Delsarte–Yudin bounds for 44 particles on the sphere S² with the Riesz repulsion 1/r²

N = 44 classical particles lie on the unit sphere in ℝ³, and r is the chord between two. The energy E sums 1/r² over all 946 pairs, and E₀ is its minimum.

Bounds are rounded outwards (lower ones down, upper ones up) after allowing for numerical error, which can move even a round value. Gaps come from the printed bounds, and shares of the gap are rounded so that they add up.

With t = x·y = 1 − r²/2, a pair has f(t) = 1/(2 − 2t). The zonal polynomials of S² are P₁ = t, P₂ = (3t² − 1)/2, P₃ = (5t³ − 3t)/2, P₄ = (35t⁴ − 30t² + 3)/8, P₅ = (63t⁵ − 70t³ + 15t)/8, P₆ = (231t⁶ − 315t⁴ + 105t² − 5)/16, P₇ = (429t⁷ − 693t⁵ + 315t³ − 35t)/16, … By the addition theorem, each structure factor S_k = 1 + (1/22) Σ_pairs P_k(t) is a sum of squares. For h = Σ c_k P_k,
E = 968 c₀ − 22 h(1) + Σ_pairs (f − h) + 22 Σ_(k≥1) c_k S_k,
so E₀ ≥ 968 c₀ − 22 h(1) if h ≤ f and c₁, c₂, … ≥ 0.

Where should h touch f? The uniform moments are ⟨t^j⟩ = 0, 1/3, 0, 1/5, 0, 1/7, 0, 1/9, 0, … If S₁ to S_m vanished, a particle's 43 partners would have Σ t^j = 44⟨t^j⟩ − 1 = −1, 41/3, −1, 39/5, −1, 37/7, −1, 35/9, −1, … up to j = m. Rule m, the Gauss or Radau quadrature for these sums, puts w partners at each root t of a polynomial. As f's derivatives are nonnegative, its Hermite interpolant there is an h ≤ f. Each has c_k ≥ 0, and proves E₀ ≥ 22 Σ w f. The last column is the rule's own 1 + Σ w P_(m+1)(t), which no real configuration can make negative. The table skips some m, and its entries are calculated from the unrounded t and w.
m | polynomial | t (w) | f(t) | lower bound | S_(m+1)
1 | 43t + 1 | −0.023 (43) | 0.4886 | 462 | −20
2 | (t + 1)(63t − 19) | −1 (10.73), 0.302 (32.27) | 0.2500, 0.7159 | 567 | −22
3 | 60t² + 3t − 19 | −0.588 (21.43), 0.538 (21.57) | 0.3148, 1.083 | 662 | −15
4 | (t + 1)(95t² − 32t − 19) | −1 (4.75), −0.309 (21.94), 0.646 (16.31) | 0.2500, 0.3818, 1.414 | 717 | −16
6 | (t + 1)(140t³ − 45t² − 60t + 9) | −1 (2.66), −0.590 (13.98), 0.142 (16.55), 0.770 (9.82) | 0.2500, 0.3145, 0.5825, 2.171 | 792.3 | −12
7 | 245t⁴ + 35t³ − 195t² − 15t + 18 | −0.867 (7.34), −0.367 (13.78), 0.288 (13.88), 0.802 (8) | 0.2678, 0.3659, 0.7025, 2.527 | 813.3 | −8.7
9 | 1197t⁵ + 315t⁴ − 1190t³ − 210t² + 225t + 15 | −0.913 (4.86), −0.570 (9.84), −0.064 (11.81), 0.451 (10.3), 0.832 (6.19) | 0.2614, 0.3186, 0.4698, 0.9106, 2.983 | 831.38 | −4.9
10 | (t + 1)(1617t⁵ − 105t⁴ − 1470t³ + 70t² + 245t − 5) | −1 (1.09), −0.824 (6.28), −0.454 (9.69), 0.020 (10.75), 0.486 (9.33), 0.837 (5.87) | 0.2500, 0.2741, 0.3440, 0.5104, 0.9719, 3.070 | 833.71 | −1.7
11 | 924t⁶ + 693t⁵ − 945t⁴ − 630t³ + 210t² + 105t − 5 | −0.957 (2.47), −0.761 (6.18), −0.406 (9.18), 0.044 (10.28), 0.493 (9.08), 0.838 (5.81) | 0.2554, 0.2839, 0.3555, 0.5232, 0.9857, 3.085 | 834.04 | 6.7
At m = 12, the rule has a root outside (−1, 1). Rule 11 has S₁₃ = 8.4, S₁₄ = −5.5, S₁₅ = −0.40, S₁₆ = 0.90, S₁₇ = −0.42.

For an explicit h of degree 6, round the nodes to −1, −0.6, −0.6, 0.1, 0.1, 0.8, 0.8 (doubled where h is tangent). Calculated unrounded and shown to 4 decimals, f's divided differences are
order 0: 0.25, 0.3125, 0.3125, 0.5556, 0.5556, 2.5, 2.5
order 1: 0.1563, 0.1953, 0.3472, 0.6173, 2.7778, 12.5
order 2: 0.0977, 0.217, 0.3858, 3.0864, 13.8889
order 3: 0.1085, 0.2411, 1.929, 15.4321
order 4: 0.1206, 1.2056, 9.6451
order 5: 0.6028, 6.0282
order 6: 3.0141
h = 0.25 + 0.1563(t + 1) + 0.0977(t + 1)(t + 0.6) + 0.1085(t + 1)(t + 0.6)² + 0.1206(t + 1)(t + 0.6)²(t − 0.1) + 0.6028(t + 1)(t + 0.6)²(t − 0.1)² + 3.0141(t + 1)(t + 0.6)²(t − 0.1)²(t − 0.8)
= 0.4931 + 0.6192t + 0.2013t² − 1.4709t³ − 0.0904t⁴ + 4.2197t⁵ + 3.0141t⁶
= 0.9727 + 1.5451 P₁ + 1.5178 P₂ + 1.2871 P₃ + 0.9188 P₄ + 0.5358 P₅ + 0.2088 P₆.
Here f − h = (t + 1)(t + 0.6)²(t − 0.1)²(t − 0.8)² f⁽⁷⁾(ξ)/5040 ≥ 0, h(1) = 6.9861 and E₀ ≥ 787.

Rule 11 violates S₁₄ ≥ 0. Linear programs go further, with h ≤ f proved in interval arithmetic.
degree | k > 11 held at S_k ≈ 0 | nearest shells t (w) with w ≥ 0.01, uncertified | lower bound | next S_k ≤ −0.002 (k ≤ 32) | seconds
14 | 14 | 0.051 (10.04), 0.494 (9.02), 0.838 (5.81) | 834.09 | S₁₅ = −6.1 | 0.05
15 | 14, 15 | 0.08 (8.72), 0.497 (8.85), 0.838 (5.79) | 834.17 | S₁₆ = −5.0 | 0.05
16 | 14, 15, 16 | 0.167 (4.66), 0.503 (8.51), 0.839 (5.77) | 834.26 | S₁₇ = −4.2 | 0.06
17 | 14, 15, 16, 17 | 0.296 (3.02), 0.514 (7.7), 0.839 (5.74) | 834.36 | S₁₈ = −2.9 | 0.06
32 | 14, 15, 16, 17, 18, 19, 23, 27, 28, 29, 30 | 0.421 (5.01), 0.545 (4.71), 0.839 (5.7) | 834.46 | – | 0.1

The best of 1000 numerical descents has, numerically, the point group Oh and 3 kinds of site (24 + 12 + 8), with t from −1 to 0.855. Its verified energy gives 834.46 ≤ E₀ ≤ 836.05. Relative to the upper bound, the gap is 45% at degree 1, 32% at 2, 21% at 3, 14% at 4, 5.2% at 6, 2.7% at 7, 0.56% at 9, 0.28% at 10, 0.24% at 11, 0.23% at 14, 0.22% at 15, 0.21% at 16, 0.20% at 17 and 0.19% at 32.

Of the remaining gap of 1.59, Σ (f − h) supplies 31.8% (all shares are uncertified, and from unrounded values). Here the trial's pairs are assigned to the relaxed optimum's nearest shell in t, for the first 7 of 12:
r | partners, relaxed | partners, trial | share of gap
0.567 | 5.70 | 6 | 31.2%
0.954 | 4.71 | 4.36 | 0.3%
1.076 | 5.01 | 4.91 | 0.2%
1.302 | 0.34 | 1.09 | under 0.1%
1.379 | 7.08 | 7.09 | under 0.1%
1.488 | 3.63 | 3.27 | under 0.1%
1.660 | 1.76 | 1.64 | under 0.1%
The S_k supply 68.2%, with 11.8% from those that the next table leaves out. Forbidding P_k at degree 32 adds the last column to the relative gap. A 0 means zero within the solvers' tolerance.
k | c_k | relaxed S_k | trial S_k | share of gap | loss
1 | 1.88 | 0 | 0 | 0% | 66%
2 | 1.97 | 0 | 0 | 0% | 41%
8 | 0.297 | 0 | 0.061 | 25.5% | 2.1%
9 | 0.149 | 0 | 0 | 0% | 0.98%
10 | 0.0594 | 0 | 0.30 | 24.5% | 0.25%
11 | 0.0145 | 0 | 0 | 0% | 0.015%
12 | 0 | 9.3 | 9.0 | 0% | 0
13 | 0 | 1.1 | 0 | 0% | 0
14 | 0.00508 | 0 | 0.89 | 6.4% | 0.025%

No slack term can exceed the gap, so a ground state has every r ≥ 0.35 (by interval bounds on the last f − h; the trial's least is 0.539) and S₁ ≤ 1.59/(22c₁) ≤ 0.039, or |Σx| ≤ 1.4.